Diffusion coefficient of an exclusion process with neighbour-dependent hopping

Each site of an infinite chain is empty (0) or holds a particle (1). Strings of adjacent sites change at these rates:
0100 ⇌ 0010: 4 both ways
1101 ⇌ 1011: 1 both ways
In equilibrium the sites are independent, and 0, 1 have probabilities 3/4, 1/4. Particles are conserved, so there is no gap: if nothing else is conserved, hydrodynamics predicts that a wave of small wave number k relaxes at the rate Dk². Bound the Green–Kubo coefficient D.

Bounds are rounded outwards (lower ones down, upper ones up). Percentages come from the printed bounds, and the one after “at least” is rounded down.

The density is 1/4, and the particle number's variance per site is χ = 3/16. By the Varadhan–Spohn formula, Dχ is the infimum of ΣPc(d + δG)². The sum is over the forward moves, of probability P, rate c and particle displacement d, and δG is the change in any weighted count G of local patterns. G = 0 gives Dχ ≤ (27/256)(4) + (3/256) = 111/256, so D ≤ 37/16.

Upper bounds. Let N count a pattern, with * for any site. Scaling one count optimally removes b²/A, where b = ΣPc·d·δG and A = ΣPc·δG². For G = N(1*11) − N(11*1), the flux Pc, in units of 1/65536, splits by (d, δG) as (1, 0): 24447, (1, 1): 3618, (1, 2): 351. The distinct gains from a pattern of up to 4 sites that contains no 0, alone or less its mirror image:
G | b | A | D ≤
N(1*11) | 135/4096 | 279/8192 | 2.143
N(1*11) − N(11*1) | 135/2048 | 0.07663 | 2.011

Lower bounds. Take other reversible rates a, of either sign, on the same moves, such that forward minus backward rates in a window equal h(window less its last site) − h(window less its first). Then ΣPa·δG = 0 for every G, and Cauchy–Schwarz gives Dχ ≥ (ΣPad)²/Σ(Pa²/c).
With each rule padded to 4 sites, take a = 1 for 0100→0010, −1 for 1101→1011. Then h = [*1*] − [*11] + [1*1] − [11*], where brackets test a pattern. So Dχ ≥ (3/32)²/(39/1024), and D ≥ 16/13.

Optimizing over all patterns, or all such rates, within a window:
sites | independent choices of a | D ≥ | D ≤ | seconds
2 | – | – | 2.313 | <0.01
3 | – | – | 2.313 | <0.01
4 | 1 | 1.230 | 2.011 | <0.01
5 | – | – | 1.884 | 0.01
6 | 1 | 1.230 | 1.781 | 0.02
7 | – | – | 1.709 | 0.08
8 | 2 | 1.230 | 1.651 | 0.4
10 | 4 | 1.230 | – | 1

So 16/13 ≤ D ≤ 1.651, a width of 25% of the upper bound. The uncorrelated estimate G = 0 is too high by at least 40%. With the same rates at other densities (a on 8 sites, G on 7):
density | bound from G = 0 | D ≥ | D ≤
1/28 | 3.721 | 3.688 | 3.701
1/10 | 3.250 | 3.011 | 3.109
1/2 | 1.250 | none | 0.3962
3/4 | 0.8125 | 0.4324 | 0.4845